Delsarte–Yudin and Cohn–Woo three-point bounds for 39 particles on the sphere S⁴ with the Riesz repulsion 1/r⁵

N = 39 classical particles lie on the unit sphere in ℝ⁵, and r is the chord between two. The energy E sums 1/r⁵ over all 741 pairs, and E₀ is its minimum.

Bounds are rounded outwards (lower ones down, upper ones up). The percentages that pairs and triples leave or close come from the printed bounds, and shares of the slack are rounded so that they add up.

With t = x·y = 1 − r²/2, a pair has f(t) = 1/(2 − 2t)^(5/2). The zonal polynomials of S⁴ are P₁ = t, P₂ = (5t² − 1)/4, P₃ = (7t³ − 3t)/4, P₄ = (21t⁴ − 14t² + 1)/8, P₅ = (33t⁵ − 30t³ + 5t)/8, P₆ = (429t⁶ − 495t⁴ + 135t² − 5)/64, … By the addition theorem, each structure factor S_k = 1 + (2/39) Σ_pairs P_k(t) is a sum of squares. For h = Σ c_k P_k,
E = 760.5 c₀ − 19.5 h(1) + Σ_pairs (f − h) + 19.5 Σ_(k≥1) c_k S_k,
so E₀ ≥ 760.5 c₀ − 19.5 h(1) if h ≤ f and c₁, c₂, … ≥ 0.

Where should h touch f? The uniform moments are ⟨t^j⟩ = 0, 1/5, 0, 3/35, 0, 1/21, … If S₁ to S_m vanished, a particle's 38 partners would have Σ t^j = 39⟨t^j⟩ − 1 = −1, 34/5, −1, 82/35, −1, 6/7, … up to j = m. Rule m, the Gauss or Radau quadrature for these sums, puts w partners at each root t of a polynomial. As f's derivatives are nonnegative, its Hermite interpolant there is an h ≤ f. Each has c_k ≥ 0, and proves E₀ ≥ 19.5 Σ w f. The last column is the rule's own 1 + Σ w P_(m+1)(t), which no real configuration can make negative. All entries are calculated from the unrounded t and w.
m | polynomial | t (w) | f(t) | lower bound | S_(m+1)
1 | 38t + 1 | −1/38 (38) | 0.1657 | 122 | −8.5
2 | (t + 1)(185t − 29) | −1 (6.01), 0.157 (31.99) | 0.03125, 0.2707 | 172 | −8.6
3 | 165t² + 20t − 29 | −0.484 (17.46), 0.363 (20.54) | 0.06587, 0.5458 | 241.0 | −2.7
4 | (t + 1)(203t² − 18t − 29) | −1 (1.54), −0.336 (19.64), 0.425 (16.82) | 0.03125, 0.08565, 0.7048 | 264.8 | −1.6
5 | 133t³ + 70t² − 37t − 10 | −0.762 (4.97), −0.218 (18.16), 0.453 (14.87) | 0.04290, 0.1080, 0.7999 | 274.34 | 1.6
At m = 6, the rule has a root outside (−1, 1). Rule 5 has S₇ = 3.5, S₈ = 0.081, S₉ = −0.64, S₁₀ = 1.5, S₁₁ = 1.2. Imposing S_k ≥ 0 up to k = 20 gives 275.25.

For an explicit h of degree 5, round the nodes to −0.75, −0.75, −0.2, −0.2, 0.45, 0.45 (doubled where h is tangent). Calculated unrounded and shown to 5 decimals, f's divided differences are
order 0: 0.04363, 0.04363, 0.11207, 0.11207, 0.78799, 0.78799
order 1: 0.06233, 0.12442, 0.23347, 1.03988, 3.58175
order 2: 0.11288, 0.19827, 1.24063, 3.91058
order 3: 0.15526, 0.86863, 4.10762
order 4: 0.59448, 2.69916
order 5: 1.7539
h = 0.04363 + 0.06233(t + 0.75) + 0.11288(t + 0.75)² + 0.15526(t + 0.75)²(t + 0.2) + 0.59448(t + 0.75)²(t + 0.2)² + 1.7539(t + 0.75)²(t + 0.2)²(t − 0.45)
= 0.16697 + 0.34952t + 0.64246t² + 1.89424t³ + 3.13763t⁴ + 1.7539t⁵
= 0.5644 + 1.57893 P₁ + 2.18737 P₂ + 1.99354 P₃ + 1.19529 P₄ + 0.42519 P₅.
Here f − h = (t + 0.75)²(t + 0.2)²(t − 0.45)² f⁽⁶⁾(ξ)/720 ≥ 0, h(1) = 7.94472 and E₀ ≥ 274.3.

Could real particles follow rule 5? Call its shells A, B, C. The polynomials ℓ_a = Σ ℓ_ak P_k that are 1 on shell a and 0 on the others are 0.1532 − 0.3562 P₁ + 1.2096 P₂, 0.3981 − 0.8451 P₁ − 2.1907 P₂, 0.4487 + 1.2014 P₁ + 0.9811 P₂. Sums of their products would be uniform averages, so a pair in shell c, at t, would carry 39 Σ ℓ_ak ℓ_bk P_k(t)/n_k − ℓ_a(1)δ_bc − ℓ_b(1)δ_ac triangles with the other sides a and b, where n_k = 1, 5, 14 counts harmonics. The table uses the unrounded t and ℓ, and takes each triangle on one of its sides.
ab on c | Gram determinant | count
AA on A | −1.626 | 0.087
AB on A | −0.461 | −0.284
AC on A | 0.16 | 4.166
BB on A | 0.252 | 8.296
BC on A | 0.317 | 10.153
CC on A | −0.305 | 0.549
BB on B | 0.837 | 7.694
BC on B | 0.743 | 7.202
CC on B | 0.452 | 4.889
CC on C | 0.57 | 7.711
The count is negative for AB on A. The count is positive, although a negative determinant forbids the triangle, for AA on A and CC on A.

For three distinct particles x, y, z let u = x·y, v = x·z, p = y·z − uv and q = (1 − u²)(1 − v²). The zonal polynomials of the azimuths about x become Q₀ = 1, Q₁ = p, Q₂ = (4p² − q)/3, Q₃ = 2p³ − pq, Q₄ = (16p⁴ − 12p²q + q²)/5, Q₅ = (16p⁵ − 16p³q + 3pq²)/3, … Averaged over triples, M_k[i, j] = 37⟨u^i v^j Q_k⟩ + ⟨u^(i+j) (1 − u²)^k⟩ is positive semidefinite, by the same addition theorem, and the Gram determinant requires q ≥ p². A semidefinite program adds this up to total degree D, and interval arithmetic verifies its bound.
D | moments | nearest shells t (w) with w > 0.06, uncertified | lower bound | seconds
10 | 66 | −0.81 (3.4), −0.45 (5.9), −0.16 (14.2), 0.45 (10), 0.47 (4.6) | 275.47 | 0.4
12 | 101 | …, −0.47 (4.9), −0.18 (14.5), 0.09 (0.8), 0.45 (10.9), 0.49 (3.5) | 276.29 | 0.99
14 | 146 | …, −0.62 (3.5), −0.33 (6.8), −0.13 (10.9), 0.27 (1.2), 0.46 (13.5) | 276.95 | 5.4
16 | 203 | …, −0.46 (4.8), −0.23 (9.2), −0.06 (5.9), 0.37 (2.4), 0.47 (11.9) | 277.65 | 26

The best of 1000 numerical descents has, numerically, 11 kinds of site, with t from −0.999 to 0.576. Its verified energy gives 277.65 ≤ E₀ ≤ 281.62. Pairs alone leave 2.3% of the upper bound. Triples close 3.5% of that at D = 10, 16.3% at D = 12, 26.7% at D = 14 and 37.7% at D = 16, leaving 1.4%.

At D = 14 the gain over pairs (uncertified) falls to 80% without M₀, 20% without M₁, 43% without M₂, 64% without M₃, 94% without M₄ and 91% without M₅. It stays above 95% without q ≥ p². These tests don't cover the other constraints. At D = 16, S₁ to S₉ are 0, 0.0021, 0, 0.0076, 0.054, 2.0, 2.5, 0.66, 0.082 in the relaxed optimum (where 0 means under 10⁻⁴) and 0.00010, 0.0066, 0.0052, 0.029, 0.072, 2.3, 1.8, 0.99, 0.22 in the trial. On the trial, the certificate's slack comes from penalized triangles (25%), M₄ (21%), M₃ (14%), M₂ (14%), M₁ (9%), M₅ (9%) and smaller terms (8%). No pair's slack can exceed the gap, so interval bounds on it show that a ground state has every r ≥ 0.5.